Electron capture from hydrogen (n = 3) into F⁸⁺ (n = 19)

An electron in ℝ³ has H = −½Δ − 9/r_A − 1/r_B in atomic units, with A and B fixed R apart. In ξ = (r_A+r_B)/R and η = (r_B−r_A)/R, the level 19vσ of FH⁹⁺ has axial angular momentum m = 0, 2 nodes in ξ and 16 nodes in η, and 20wσ has one more in η (the names are those of the united atom). How close do their energies E come for 100 ≤ R ≤ 150?

Bounds are rounded outwards (lower ones down, upper ones up). Percentages and the tables' bounds on the gap come from the printed numbers.

A's n = 19 parabolic state with n₁ = 2, n₂ = 16 has E ≈ −0.1122 − 1/R − 133/(3R²) − 1818/R³, and B's n = 3 state with n₂ = 0 has E ≈ −1/18 − 9/R + 81/R² − 648/R³. To order 1/R these uncertified curves meet at 8/(184/3249) = 141, and with all their terms at 122. Their combinations have 16 + 0 = 16 or 17 nodes in η.

With E = −2p²/R², 2r_Ar_B(H−E) is the sum of X = −∂(ξ²−1)∂ + p²(ξ²−1) − 10Rξ on ξ > 1 and Y = −∂(1−η²)∂ + p²(1−η²) − 8Rη on |η| < 1. Both levels use X's third eigenvalue α, with Y's 17th or 18th β. Those never coincide, so 19vσ and 20wσ can't cross. As α + β grows with p and vanishes at a level, the level is above a trial energy exactly when α + β > 0 there. On Laguerre and Legendre series, X and Y are diagonal plus a sum of squares. Dropping the squares beyond a cut gives exact floors under α and β, and zeroing the coefficients beyond it gives ceilings.
At R = 120.92745 and p = 30.23186, 19vσ has α ≤ −1007.2784 and β ≤ 1007.2782, so α + β ≤ −0.0002, and 20wσ has α ≥ −1007.2785 and β ≥ 1007.2786, so α + β ≥ 0.0001. In Y, 914.0(1−η²) − 967.4η crests at η = −0.53 with the value 1170.0, 162.7 above 19vσ's β ≈ 1007.3, so the electron has to tunnel from B to A.

At 120.92745, cuts at N Laguerre and L Legendre terms give:
N | L | 19vσ | 20wσ | apart by at least | time
6 | 46 | [−0.1264, −0.1249] | [−0.1255, −0.1245] | overlap | 50 ms
6 | 50 | [−0.12546, −0.12498] | [−0.12518, −0.12498] | overlap | 60 ms
7 | 50 | [−0.125031, −0.124999] | [−0.125011, −0.124990] | overlap | 50 ms
7 | 54 | [−0.125011, −0.124999] | [−0.125004, −0.124999] | overlap | 60 ms
8 | 54 | [−0.12500028, −0.12500003] | [−0.12500015, −0.12499991] | overlap | 60 ms
10 | 58 | [−0.125000065, −0.125000064] | [−0.124999946, −0.124999945] | 0.000000118 | 50 ms

From 100 to 150 the two trade places. The last column has each one's probability (uncertified) of being on B's side of the crest in Y's potential.
R | 19vσ | 20wσ | gap ≤ | on B
100 | [−0.1385, −0.1384] | [−0.1297, −0.1296] | 0.0089 | >0.99, <0.01
120.927 | [−0.12500027, −0.12500026] | [−0.12500006, −0.12500005] | 2.2×10⁻⁷ | 0.91, 0.09
120.9272 | [−0.12500017, −0.12500016] | [−0.12500002, −0.12500001] | 1.6×10⁻⁷ | 0.82, 0.18
120.92745 | [−0.1250000645, −0.1250000644] | [−0.1249999452, −0.1249999451] | 1.20×10⁻⁷ | 0.52, 0.48
120.9277 | [−0.12500000, −0.12499999] | [−0.12499985, −0.12499984] | 1.6×10⁻⁷ | 0.20, 0.80
120.928 | [−0.12499993, −0.12499992] | [−0.12499970, −0.12499969] | 2.4×10⁻⁷ | 0.07, 0.93
150 | [−0.1216, −0.1215] | [−0.1123, −0.1122] | 0.0094 | <0.01, >0.99

A table says nothing between its rows, but the product RE falls as R grows, by the virial theorem. So on a stretch [x, y] the gap is at least (y × 20wσ's floor at y − x × 19vσ's ceiling at x)/y. For instance,
on [140, 150], (140×0.1225 − 150×0.1123)/150 ≥ 0.00203;
on [133.4, 140], (133.4×0.1232 − 140×0.1161)/140 ≥ 0.00129;
on [129.1, 133.4], (129.1×0.1237 − 133.4×0.1189)/133.4 ≥ 0.000812;
on [120.927465, 120.927522], (120.927465×0.125000059 − 120.927522×0.124999919)/120.927522 ≥ 8.10×10⁻⁸;
on [120.927408, 120.927465], (120.927408×0.12500008 − 120.927465×0.12499994)/120.927465 ≥ 8.10×10⁻⁸;
on [120.927346, 120.927408], (120.927346×0.125000104 − 120.927408×0.12499996)/120.927408 ≥ 7.99×10⁻⁸;
on [101.4, 108.5], (101.4×0.1374 − 108.5×0.1275)/108.5 ≥ 0.000908;
on [100, 101.4], (100×0.1384 − 101.4×0.1293)/101.4 ≥ 0.00718.
63 stretches prove a gap of at least 7.00×10⁻⁸, 86 stretches (5.1 s) prove 1.10×10⁻⁷, and 126 stretches (8.1 s) prove 1.17×10⁻⁷. So the least gap is in [1.17×10⁻⁷, 1.20×10⁻⁷], which fixes it to 2.6%; its top end is 0.00022% of hydrogen's n = 3 binding energy.

The slopes of the two series differ by 8/R² − 251/R³ − 3511/R⁴ = 0.000388 at R = 121. With that, Landau–Zener theory (no bound) gives even odds of capture in one passage at the radial speed π(1.20×10⁻⁷)²/(2 ln 2 × 0.000388) = 8.4×10⁻¹¹.